26 electrons in a three-dimensional parabolic dot

N = 26 electrons have H = Σ½(pᵢ² + rᵢ²) + ΣV(rᵢⱼ) on ℝ³, in oscillator units, with V = 4/r for each of 325 pair distances r. This is Hooke's atom with ω = 1/16 in atomic units. E is the ground-state energy.

Bounds are rounded outwards (lower ones down, upper ones up), and the constants in the Onsager bound in the safe direction. Gaps come from the printed numbers.

Filling shells gives 2 × 1.5 + 6 × 2.5 + 12 × 3.5 + 6 × 4.5 = 87 for V = 0, of which 85.5 is internal. Keeping fractions x of the internal kinetic energy and y of the trap leaves 85.5√(xy).

Tangent: convexity in r² gives 1/r ≥ 3/(2 × 4.85) − r²/(2 × 4.85³). Over 325 pairs that uses 26 × 4/4.85³ = 0.91161 of the trap, so E ≥ 1.5 + 85.5√0.08839 + 1950/4.85, at least 428.98.

Pairs: give them 0.8 of the kinetic energy and 0.98 of the trap, as 1.6p²/26 + 0.98r²/52 + 4/r each. Its levels are certified to be at least 1.3268 if even and 1.3324 if odd, and the Young diagram [2¹³] allows the most even pairs, (325 − 143)/2 = 91. So E ≥ 1.5 + 85.5√(0.2 × 0.02) + 91 × 1.3268 + 234 × 1.3324 ≥ 439.42. Giving them everything, as Hall and Post do, yields 439.66, which is better.

Onsager: centre a countercharge 26 on the centre of mass, ρ = 0, filling a ball of radius 4.8. Its potential is at least 39(1 − ρ²/69.12)/4.8, and its self-energy is 405.6/4.8. Spreading each electron in a ball of radius 4.8/∛26 costs at most 0.9∛26/4.8. As field energy is positive, ΣV + 0.94040 × ½Σρᵢ² ≥ 4 × (126.750 − 14.443) up to rounding, so E ≥ 1.5 + 85.5√0.05960 + 449.228, at least 471.60.

From above, average the C(20, 6) determinants of least quanta at internal frequency Ω. By relative quanta q, with 1/r in units of √(Ω/2π):
q | pairs | ⟨1/r⟩ | product
0 | 9349/304 | 2 | 61.507
1 | 5013/38 | 4/3 | 175.895
2 | 3219/76 | 7/6 | 49.414
3 | 3375/38 | 1 | 88.816
4 | 4725/304 | 11/12 | 14.248
5 | 567/38 | 5/6 | 12.434
6 | 105/152 | 25/32 | 0.540
The sum is 402.854, so the energy is 1.5 + 42.75(Ω + 1/Ω) + 642.862√Ω, and Ω = 0.25 gives E ≤ 504.62.

Relative to the shift 504.62 − 87, the gaps are 18% for the tangent, 16% for pairs and 7.9% for Onsager, so 471.60 ≤ E ≤ 504.62.

For other N:
N | free | tangent point | tangent bound | radius | Onsager | Ω | upper
13 | 35.5 | 3.9 | 133.44 | 3.9 | 141.22 | 0.32 | 155.62
25 | 82.5 | 4.8 | 401.56 | 4.75 | 440.73 | 0.25 | 472.19
27 | 91.5 | 4.9 | 457.07 | 4.9 | 503.35 | 0.25 | 537.92
52 | 216 | 6.05 | 1369.39 | 6 | 1548.72 | 0.2 | 1622.61